Frustrating spins 1/2 on a fan of 5 triangles

All 7 sites have spin s = 1/2. H = Σ J Sᵢ·Sⱼ over 11 bonds:
J = 4 on 1–2, 2–3, 4–5, 5–6
J = 1 on 2–7, 5–7
J = x on 1–7, 3–4, 3–7, 4–7, 6–7
As x rises from 0, bound the first point x* at which the ground state's total spin changes.

Bounds are rounded outwards (lower ones down, upper ones up), and the intercepts and slopes of the states' lines are rounded up. Percentages come from the printed bounds.

Write H = A + xB. For x ≤ 0, Lieb–Mattis applies to the sublattices {1,3,4,6,7} and {2,5}, of spins 5×1/2 = 5/2 and 2×1/2 = 1, so S = 3/2. Let E be the lowest energy with S = 3/2, and F that of the other 3 sectors. Certified diagonalization (<0.1 s) gives, at x = 0:
S | multiplets | energy ≥ | slope ⟨B⟩ ≤
1/2 | 14 | −8.061 | −0.217
3/2 | 14 | −8.243 | 0.923
5/2 | 6 | −1.908 | 1.200
7/2 | 1 | 4.499 | 1.251

Split B into solvable pieces, with S(…) summing spins:
  0.5 S(3,4,7)² ≥ 0.5×(1/2)×(3/2) = 0.375
  S₇·S(1,6) ≥ −(1/2)×(1 + 1) = −1
Subtract the squares' s(s+1) terms, 1.5×0.75 = 1.125. So B ≥ 0.375 − 1 − 1.125 = −1.75. By Weyl, F ≥ −8.061 − 1.75x while E's state at x = 0 gives E ≤ −8.242 + 0.923x, so x* ≥ 0.181/2.673 ≥ 0.0677.

E and F are concave, so they lie above their chords and below their states' lines ⟨A⟩ + x⟨B⟩. The spin holds while one of E's lines is under F's chords, and has changed once one of F's lines is under E's chords. A coarse scan first finds the spin changed at x = 0.5, so start there.
x = 0.5: E ≥ −7.801 with line −8.22 + 0.84x, and F ≥ −8.295 (S = 1/2) with line −7.684 − 1.221x.
  −8.242 + 0.923x minus F's chord is −0.181 at 0 and 0.5145 at 0.5, so x* ≥ 0.5×0.181/0.6955 ≥ 0.130.
  S = 1/2's line from x = 0, −8.06 − 0.217x, minus E's chord is 0.183 at 0 and −0.3675 at 0.5, so x* ≤ 0.5×0.183/0.5505 ≤ 0.167.
x = 0.15: E ≥ −8.106 with line −8.24 + 0.901x, and F ≥ −8.096 (S = 1/2) with line −8.057 − 0.248x.
  [0, 0.15] is safe: at worst, at 0.15, −8.104 < −8.096.
  −8.24 + 0.901x minus F's chord is −0.00885 at 0.15 and 0.5055 at 0.5, so x* ≥ 0.15 + 0.35×0.00885/0.51435 ≥ 0.1560.
  −8.057 − 0.248x minus E's chord is 0.0118 at 0.15 and −0.38 at 0.5, so x* ≤ 0.15 + 0.35×0.0118/0.3918 ≤ 0.1606.
x = 0.163: E ≥ −8.0942 with line −8.2405 + 0.8984x, and F ≥ −8.0984 (S = 1/2) with line −8.0573 − 0.2515x.
  −8.2405 + 0.8984x minus F's chord is −0.00974 at 0.15 and 0.0043392 at 0.163, so x* ≥ 0.15 + 0.013×0.00974/0.0140792 ≥ 0.1589.
  −8.0573 − 0.2515x minus E's chord is 0.010975 at 0.15 and −0.0040945 at 0.163, so x* ≤ 0.15 + 0.013×0.010975/0.0150695 ≤ 0.1595.

So 0.1589 ≤ x* ≤ 0.1595. The width is 0.38% of the lower end, and Weyl's bound reached 43% of that end. To first order in x, S = 1/2 would cross at (−8.061 + 8.243)/(0.923 + 0.217) ≈ 0.160. Classical spins start to cant near 0.216. Further diagonalization finds a ground state with S = 1/2 at x = 0.16, 0.5, 1, 1.5, 2, 3, 5 and 10.